Choosing moments to bound the energy of a six-site piece of the triangular lattice in the attractive Hubbard model

The sites, with one orbital each, lie on a triangular grid:

 1       2
   3   4   5
     6

The seven nearest-neighbour bonds are 3–4–5, 1–3, 2–4, 2–5, 3–6 and 4–6. The Hamiltonian is H = −t Σ hᵢⱼ + U Σ nᵢ↑nᵢ↓, where hᵢⱼ = Σσ (c†ᵢσ cⱼσ + h.c.) hops along a bond. Here t = 1 and U = −2, so energies are in units of t.

E₀ is the lowest energy of this finite lattice model with five electrons. Which of 12 families of constraints raise a lower bound on it most cheaply?

Bounds are rounded outwards (lower ones down, upper ones up). Unless stated otherwise, gaps and percentages come from the printed numbers.

The one-electron levels are −2.629, −1.230, −0.140, 1, 1.320 and 1.678, so five free electrons leave an open shell, with one in the orbital at −0.140, at a total of −7.86. With the interaction, the best determinant found gives E₀ ≤ −9.81387, and a Lanczos vector of spin 1/2 over 300 determinants gives E₀ ≤ −10.11163. Their difference, 0.29776, serves as the correlation energy.

A ground state chosen with total Sᶻ = ½ makes the matrix ⟨A†B⟩ positive semidefinite for A, B in any list of operators, and has ⟨A†(Σnᵢ − 5)⟩ = ⟨A†(Sᶻ − ½)⟩ = 0, so the least ⟨H⟩ under these conditions is a lower bound. The first list has 1, cᵢσ, nᵢ, nᵢ↑nᵢ↓, cᵢ↑cᵢ↓, the spins Sᵢ and their adjoints. Operators that lead to an impossible sector are set to annihilate the state. Averaging over the symmetry (2↔5) leaves 155 unknown moments, and the bound is −11.85645, which up to rounding is the free value plus U for two pairs. No state has the optimal moments found. They make site 3 empty, single and double with probabilities p₀ = 0.540, p₁ = 0.011 and p₂ = 0.449, for which Cauchy–Schwarz limits √(⟨h₁₃⟩² + ⟨h₃₄⟩² + ⟨h₃₆⟩²) to √(8p₁)(√p₀ + √p₂) = 0.42, yet they have √(1.280² + 0.789² + 1.226²) = 1.94.

At site 3 the equations of motion are
  [c₃↑, H] = −c₁↑ − c₄↑ − c₆↑ − 2n₃↓c₃↑,
  [n₃↓c₃↑, H] = −2n₃↓c₃↑ − (n₃↓c₁↑ − S⁻₃c₁↓ + c†₁↓c₃↑c₃↓) − (n₃↓c₄↑ − S⁻₃c₄↓ + c†₄↓c₃↑c₃↓) − (n₃↓c₆↑ − S⁻₃c₆↓ + c†₆↓c₃↑c₃↓).
They suggest some of these 12 candidates, each taken together with adjoints, spin-rotated images and i ↔ j:
- Hubbard operators: nᵢ↓cᵢ↑ on the 6 sites
- bond hops: c†ᵢσ cⱼσ′ on the 7 bonds
- bond pairs: cᵢσ cⱼσ′ on the 7 bonds
- spin-dressed electrons: Sᶻᵢcⱼ↑ + S⁻ᵢcⱼ↓ on the 7 bonds
- charge-dressed electrons: nᵢcⱼ↑ on the 7 bonds
- pair-dressed holes: c†ⱼ↓cᵢ↑cᵢ↓ on the 7 bonds
- electron triples: cᵢ↑cᵢ↓cⱼ↑ on the 7 bonds
- spin-dressed Hubbard operators: Sᶻᵢ(nⱼ↓ − ½)cⱼ↑ + S⁻ᵢ(nⱼ↑ − ½)cⱼ↓ on the 7 bonds
- distant charge dressings: nᵢcₖ↑ on the 6 pairs i, k two bonds apart
- distant hops: c†ᵢσ cₖσ′ on the 6 pairs i, k two bonds apart
- three-site operators: the spin-½ parts of c†cc, one factor per site, on the 8 connected triples
- three-site density matrices: ρ ⪰ 0 on the 8 connected triples

Each round tries every candidate left. The table gives the share of the remaining gap that it closes, and in brackets the moments that it adds. Of those that close at least 2% and a third of the round's largest share, the best per added moment is kept. A row ends when its family is kept. We stop after five rounds. Figures for sets whose bounds aren't printed use unrounded values.

candidate | round 1 | round 2 | round 3 | round 4 | round 5
Hubbard operators | 88% (64)
bond hops | 91% (279) | 49% (257) | 35% (213) | 16% (196) | 3% (146)
bond pairs | 0% (137) | 0% (115) | 0.2% (97) | 1% (72) | 1% (46)
spin-dressed electrons | 71% (216) | 41% (245) | 61% (331) | 69% (419)
charge-dressed electrons | <0.1% (197) | 63% (217)
pair-dressed holes | 0% (171) | 59% (221) | 61% (289)
electron triples | 0% (177) | 0% (153) | 6% (117) | 6% (40) | 1% (40)
spin-dressed Hubbard operators | 15% (245) | 13% (245) | 30% (414) | 29% (527) | 31% (519)
distant charge dressings | 0% (142) | 27% (174) | 41% (196) | 40% (260) | 45% (342)
distant hops | <0.1% (208) | 0% (192) | 1% (160) | 0.2% (160) | 0.2% (132)
three-site operators | 23% (925) | 41% (1121) | 67% (1381) | 74% (1348) | 91% (1240)
three-site density matrices | 93% (979) | 80% (921) | 80% (788) | 72% (663) | 68% (488)

round | added | moments | largest block | seconds for the kept set | E₀ ≥ | gap/correlation energy
1 | Hubbard operators | 219 | 14 | 0.07 | −10.31474 | 68%
2 | charge-dressed electrons | 436 | 21 | 0.2 | −10.18667 | 25%
3 | pair-dressed holes | 725 | 32 | 0.4 | −10.14073 | 9.8%
4 | spin-dressed electrons | 1144 | 43 | 0.9 | −10.12071 | 3.0%
5 | three-site density matrices | 1632 | 43 | 4.7 | −10.11452 | 0.97%

The charge-dressed electrons work together with the Hubbard operators: they raise the bound by under 0.001 in round 1, but by 0.12807 in round 2. Once the Hubbard operators are in, the gain from three-site density matrices falls from 1.624 to 0.163. Leaving one family out of the final set multiplies its gap by 7.1 (Hubbard operators), 2.2 (charge-dressed electrons), 3.0 (pair-dressed holes), 2.8 (spin-dressed electrons) and 3.1 (three-site density matrices).

Here are some uncertified moments of the optima found, beside the symmetry-averaged trial state's. Spin correlations are left out where the energy needn't fix them yet.

moment | round 1 | round 2 | round 5 | trial state
⟨n₁⟩ | 0.991 | 1.048 | 1.077 | 1.079
⟨n₂⟩ | 0.759 | 0.753 | 0.746 | 0.746
⟨n₃⟩ | 0.912 | 0.916 | 0.917 | 0.918
⟨n₄⟩ | 0.785 | 0.794 | 0.781 | 0.780
⟨n₆⟩ | 0.793 | 0.735 | 0.733 | 0.730
⟨n₁↑n₁↓⟩ | 0.318 | 0.319 | 0.315 | 0.315
⟨n₂↑n₂↓⟩ | 0.229 | 0.214 | 0.197 | 0.196
⟨n₃↑n₃↓⟩ | 0.263 | 0.258 | 0.254 | 0.254
⟨n₄↑n₄↓⟩ | 0.208 | 0.201 | 0.188 | 0.187
⟨n₆↑n₆↓⟩ | 0.228 | 0.178 | 0.157 | 0.154
⟨h₁₃⟩ | 1.314 | 1.333 | 1.347 | 1.349
⟨h₂₄⟩ | 0.935 | 0.961 | 0.971 | 0.971
⟨h₂₅⟩ | 1.351 | 1.348 | 1.406 | 1.409
⟨h₃₄⟩ | 0.746 | 0.750 | 0.746 | 0.742
⟨h₃₆⟩ | 1.057 | 1.063 | 1.068 | 1.070
⟨h₄₆⟩ | 1.027 | 1.005 | 0.992 | 0.993
⟨S₁·S₃⟩ | – | – | −0.107 | −0.108
⟨S₂·S₄⟩ | – | – | −0.073 | −0.073
⟨S₂·S₅⟩ | – | – | −0.136 | −0.136
⟨S₃·S₄⟩ | – | – | −0.044 | −0.044
⟨S₃·S₆⟩ | – | – | −0.072 | −0.072
⟨S₄·S₆⟩ | – | – | −0.067 | −0.068

With the multipliers checked in interval arithmetic, the families kept give −10.11452 ≤ E₀ ≤ −10.11163. For other values of U, here is the bracket with the first list and Hubbard operators, and the share of it that one more family closes.

U | −8 | 1 | 2 | 4 | 8 | 16
E₀ ≤ | −19.921 | −6.999 | −6.309 | −5.331 | −4.311 | −3.556
E₀ ≥ | −20.816 | −7.040 | −6.436 | −5.606 | −4.701 | −3.993
bond hops | 30% | 43% | 44% | 41% | 39% | 35%
bond pairs | 0% | 0% | 0% | 0% | 3% | 8%
spin-dressed electrons | 32% | 69% | 72% | 71% | 69% | 72%
charge-dressed electrons | 45% | 66% | 57% | 38% | 35% | 46%
pair-dressed holes | 47% | 50% | 43% | 32% | 22% | 17%
electron triples | 0% | 0% | 0% | 0% | 0% | <0.1%
spin-dressed Hubbard operators | 9% | 33% | 34% | 33% | 39% | 55%
distant charge dressings | 12% | 16% | 12% | 8% | 7% | 9%
distant hops | 0% | 0% | 0% | 0% | 0% | 0%
three-site operators | 9% | 45% | 35% | 23% | 18% | 17%
three-site density matrices | 86% | 79% | 80% | 79% | 81% | 87%